A spin-1 Coulomb problem with Rashba coupling, in a Zeeman field

In effective atomic units, H = ½p² + 2(S_xp_y − S_yp_x) − 2S_z − 1/r, with spin-1 matrices S. Enclose E, the second level with J_z = L_z + S_z = 1, in the 2D continuum.

Bounds, including intermediate ones, are rounded outwards (lower ones down, upper ones up), and each ε up to which W ≥ 0 is proved is rounded down. Gaps and percentages come from the printed numbers.

Without the attraction, H₀ has the lowest band ½p² − √((2p_y)² + (2p_x)² + 2²). At its minimum the spin makes an angle with the field whose cosine is 0.5, and the energy is E₀ = −2²/2 − 2²/8 = −2.5.

Giving 0.13p² to the attraction puts its second level in this sector, n = 3/2, at −(2/9)/0.26. Then the band of H₀ − 0.13p² starts at −2²/1.48 − 0.74·2²/8 ≥ −3.0728. Together, E ≥ −3.9276.

To prove E ≥ ε, show that H − ε has at most one negative eigenvalue. For a share t of the kinetic energy, write H − ε = [t(p² + λ²)/2 − 1/r] + W. The bracket is diagonal in the Sturmians, which are Coulomb functions with the common exponent λ and ⟨1/r⟩ = 1. Its entries are tλn − 1, with n = radial nodes + |m| + ½, so only the first few are negative. If W ≥ 0, then W ≥ WP(PWP)⁻¹PW for any projector P (Aronszajn), and with P on a few Sturmians that leaves a finite matrix.

Now P takes all Sturmians with n ≤ N. The upper bound is Rayleigh–Ritz's in the same shells, with its own λ, and both are checked in interval arithmetic.
N | functions | λ | t | lower | upper | gap/binding | seconds, given λ
3/2 | 3 | 2.4 | 0.21 | −3.54 | −2.22 | 2.6 | 0.009
5/2 | 6 | 1.9 | 0.21 | −3.31 | −2.64 | 1.3 | 0.009
9/2 | 12 | 1.9 | 0.156 | −3.077 | −2.945 | 0.26 | 0.01
13/2 | 18 | 1.9 | 0.142 | −3.021 | −2.996 | 0.049 | 0.01
19/2 | 27 | 1.9 | 0.14 | −3.00894 | −3.00724 | 0.0033 | 0.009
27/2 | 39 | 1.9 | 0.139 | −3.008037 | −3.008007 | 5.9e-5 | 0.01
39/2 | 57 | 1.9 | 0.139 | −3.008022154 | −3.008022102 | 1.0e-7 | 0.02
The binding energy obeys 0.508022102 ≤ E₀ − E ≤ 0.508022154, and relative gaps use its lower end. The earlier lower bound falls short of the best upper one by 181% (shared kinetic energy).

At N = 27/2 and λ = 1.9, a small t leaves more Sturmians with tλn < 1, and a large t makes W ≥ 0 fail sooner:
t | 1/(tλ) | W ≥ 0 is proved up to ε = | lower
0.01 | 52.6 | −2.5333 | none found
0.03 | 17.5 | −2.6011 | none found
0.08 | 6.58 | −2.7784 | −3.008107
0.139 | 3.79 | −3.0043 | −3.008037
0.27 | 1.95 | −3.5921 | −3.593

The best Ritz function's moments (uncertified) are ⟨1/r⟩ ≈ 0.835, ⟨r⟩ ≈ 1.54, ⟨S_xp_y − S_yp_x⟩ ≈ −1.38 and ⟨S_z⟩ ≈ 0.607. The weights of abs(m) = 0, 1 and 2 are 0.6573, 0.2928 and 0.0499.

Other levels, bounded the same way:
sector | level | lower | upper | level − E ≥ | ≤
J_z = 0 | 1 | −5.23221 | −5.23220 | −2.22419 | −2.22417
J_z = 2 | 1 | −3.38333 | −3.38330 | −0.37531 | −0.37527
J_z = −1 | 1 | −3.83612 | −3.83611 | −0.82810 | −0.82808
J_z = 1 | 1 | −5.49018 | −5.49017 | −2.48216 | −2.48214

Varying a factor on the coupling:
factor | E₀ | binding at least | at most
0.3 | −2 | 0.25047 | 0.25048
0.7 | −2 | 0.46070 | 0.46071
1 | −2.5 | 0.50802 | 0.50803
1.4 | −4.175 | 0.44219 | 0.44220
So the binding energy isn't monotonic in it.